Cutting 1,3,5-trimethylenebenzene into fragments: lower bounds in the Hubbard model

The molecule is C₉H₉, with the SMILES [CH2]c1cc([CH2])cc([CH2])c1. Its nine carbons, numbered in that order, have one π orbital each, and the nine bonds are 1–2–3–4–5, 6–7–8, 2–9, 4–6 and 7–9. The Hamiltonian is H = −t Σ hᵢⱼ + U Σ nᵢ↑nᵢ↓, where hᵢⱼ = Σσ (c†ᵢσ cⱼσ + h.c.) hops along a bond. Here t = 1 and U = 12, so energies are in units of t.

We bound E₀, the lowest energy of this finite lattice model with nine π electrons, using interacting pieces of at most six atoms.

Bounds are rounded outwards (lower ones down, upper ones up). Gaps and percentages come from the printed numbers.

From above, the best determinant found, with Sᶻ = 3/2, gives −1.486 and a Lanczos vector of spin 3/2 over 15,876 determinants gives E₀ ≤ −1.902, with a hopping energy of −3.71. For a lower bound, put xᵢ = nᵢ − 1 and qᵢ = xᵢ²/2. Since Σxᵢ = 0, the on-site terms equal 12Σqᵢ. If H is cut into pieces, E₀ is at least the sum of their lowest eigenvalues, each taken over all electron numbers N and spins S (Anderson's bound).

Start with the bonds. Each term is shared equally among those of the nine pieces that contain it. Like pieces share a row.

piece | how many | N, S | energy ≥
−h₁₂ + 12q₁ + 4q₂ | 3 | 2, 0 | −0.47214
−h₂₃ + 4q₂ + 6q₃ | 6 | 2, 0 | −0.70157

So E₀ ≥ −3×0.47214 − 6×0.70157 = −5.62584. The pieces' ground states disagree: ⟨q₂⟩ is 0.026 in {1, 2} but 0.055 in {2, 9} (the symmetry-averaged trial state has 0.025). Moving a little of a term to the piece where it contributes the higher energy raises the sum.

The next table tunes the shares, then adds a free-electron piece that spans the whole graph (its minimum is −Σ|one-electron levels|), and then lets overlapping pieces trade terms Sᵢ·Sⱼ, xᵢxⱼ and longer hops that cancel in the sum. A piece that lies inside a larger one is dropped. A linking piece is a bond that those rings miss, with its neighbours if that makes at most six.

pieces | how many | atoms in each | equal | tuned | free piece | trades | gap/hopping energy | seconds
bonds | 9 | 2 | −5.626 | −5.450 | −5.450 | −5.450 | 96% | 0.2
stars (an atom and its neighbours) | 6 | 3–4 | −3.008 | −2.244 | −2.244 | −2.151 | 6.7% | 0.7
connected triples | 12 | 3 | −3.352 | −2.816 | −2.816 | −2.749 | 23% | 0.5
hexagons with linking pieces | 4 | 4–6 | −2.536 | −2.176 | −2.176 | −2.062 | 4.3% | 3.2
connected sets of four | 15 | 4 | −3.223 | −2.224 | −2.224 | −2.080 | 4.8% | 0.9
bonds with all their neighbours | 6 | 5 | −2.749 | −2.037 | −2.037 | −1.984 | 2.2% | 0.9

For the bonds with all their neighbours, the three steps remove 84%, 0% and 6% of the equal shares' gap.

Here is a whole certificate on the bonds with all their neighbours, with the shares from the column “trades” rounded. One piece is left with no terms. Copies are images under the symmetries of H. A piece's slack is its mean in the symmetry-averaged trial state less its bound.

piece | copies | N, S | energy ≥ | slack
−0.5h₁₂ − 0.45h₂₃ − 0.24h₂₉ − 0.31h₃₄ + 6q₁ + 5.99q₂ + 5.78q₃ + 0.01q₄ + 0.22q₉ + 0.67x₁x₃ − 0.67x₁x₉ + 0.61x₂x₃ + 0.25x₂x₉ − 0.86x₃x₄ − 0.09S₁·S₃ + 0.09S₁·S₉ + 0.02S₂·S₃ + 0.08S₂·S₉ − 0.1S₃·S₄ | 6 | 4, 0 or 6, 0 | −0.335 | 0.018

So E₀ ≥ −6×0.335 = −2.010. The best entry in the table of all the cuts gives −1.984 ≤ E₀ ≤ −1.902.